Anticommutation bounds for the XY model on a polyhedron of 12 triangles and 1 hexagon

With Pauli matrices X, Y, Z on 10 sites, H is the sum of
3XᵢXⱼ + YᵢYⱼ on i–j = 1–2, 1–3, 1–8, 2–3, 2–8, 2–9, 3–4, 3–5, 3–9, 4–5, 4–6, 5–6, 5–9, 6–7, 6–9, 6–10, 7–8, 7–10, 8–9, 8–10, 9–10
Bound its lowest eigenvalue E₀.

Bounds, including those on the stars' eigenvalues, are rounded outwards (lower ones down, upper ones up). Percentages come from the printed bounds.

The 42 terms alone give E₀ ≥ −21×3 − 21×1 = −84. If strings P anticommute in pairs, (Σ cP)² = Σ c². Split H into such groups, and add up their minima:
  3X₁X₂ + Y₂Y₉ ≥ −√10
  Y₁Y₂ + 3X₁X₃ ≥ −√10
  Y₁Y₃ + 3X₃X₅ ≥ −√10
  3X₁X₈ + Y₇Y₈ ≥ −√10
  Y₁Y₈ + 3X₈X₁₀ ≥ −√10
  3X₂X₃ + Y₃Y₄ ≥ −√10
  Y₂Y₃ + 3X₂X₈ ≥ −√10
  Y₂Y₈ + 3X₇X₈ ≥ −√10
  3X₂X₉ + Y₈Y₉ ≥ −√10
  3X₃X₄ + Y₃Y₅ ≥ −√10
  3X₃X₉ + Y₆Y₉ ≥ −√10
  Y₃Y₉ + 3X₅X₉ ≥ −√10
  3X₄X₅ + Y₅Y₆ ≥ −√10
  Y₄Y₅ + 3X₅X₆ ≥ −√10
  3X₄X₆ + Y₆Y₇ ≥ −√10
  Y₄Y₆ + 3X₆X₉ ≥ −√10
  Y₅Y₉ + 3X₈X₉ ≥ −√10
  3X₆X₇ + Y₇Y₁₀ ≥ −√10
  3X₆X₁₀ + Y₈Y₁₀ ≥ −√10
  Y₆Y₁₀ + 3X₉X₁₀ ≥ −√10
  3X₇X₁₀ + Y₉Y₁₀ ≥ −√10
So E₀ ≥ −21×√10 ≥ −66.408.

Or split H into stars, each with half of each of one site's bonds. Their lowest eigenvalues are at least −4.646 for {1,4,7}, −6.114 for {2,5,10}, −7.608 for {3,6,8} and −9.103 for {9}, so E₀ ≥ −64.207.

From above, take a stabilizer state with X₁X₃ = X₁X₈ = X₂X₃ = X₃X₄ = X₄X₆ = X₅X₉ = Y₅Y₉ = X₆X₇ = X₆X₁₀ = −1. Then X₂X₈ = X₁X₃·X₁X₈·X₂X₃ = −1, X₇X₈ = X₁X₃·X₁X₈·X₃X₄·X₄X₆·X₆X₇ = −1, X₈X₁₀ = X₁X₃·X₁X₈·X₃X₄·X₄X₆·X₆X₁₀ = −1, X₁X₂ = X₁X₃·X₂X₃ = +1 (frustrated) and X₇X₁₀ = X₆X₇·X₆X₁₀ = +1 (frustrated). The other 28 terms average 0, as each anticommutes with one of these (Y₁Y₂ with X₁X₃, Y₁Y₃ with X₁X₈, Y₁Y₈ with X₁X₃, Y₂Y₃ with X₁X₃, Y₂Y₈ with X₁X₈, X₂X₉ with Y₅Y₉, Y₂Y₉ with X₂X₃, Y₃Y₄ with X₁X₃, …). So E₀ ≤ −11×3 − 1 + 2×3 = −28.

Diagonalization certifies −29.68955 ≤ E₀ ≤ −29.68954. Relative to that upper bound, the groups are 124% off, the stars 116% and the stabilizer state 5.7%. A moment bound minimizes ⟨H⟩ requiring only ⟨O†O⟩ ≥ 0, for O in the span of 1 and:
  the 30 single Paulis (36 moments after symmetry): E₀ ≥ −44.873, 51% off
  the 42 terms, knowing only which anticommute (Lovász): E₀ ≥ −66.408, 124% off
  the terms, with their true products (122 moments): E₀ ≥ −31.774, 7.0% off
  + all strings on a site or bond (498 moments, 0.3 s): E₀ ≥ −30.686, 3.4% off
  + products of touching terms (1213 moments, 4 s): E₀ ≥ −29.740, 0.17% off
  + products of any two terms (3466 moments, 400 s): E₀ ≥ −29.6896, <0.001% off

Uncertified means of each type of term:
term | Lovász | last relaxation | a ground state
XX | −0.949 | −0.416 | −0.416
YY | −0.316 | −0.167 | −0.167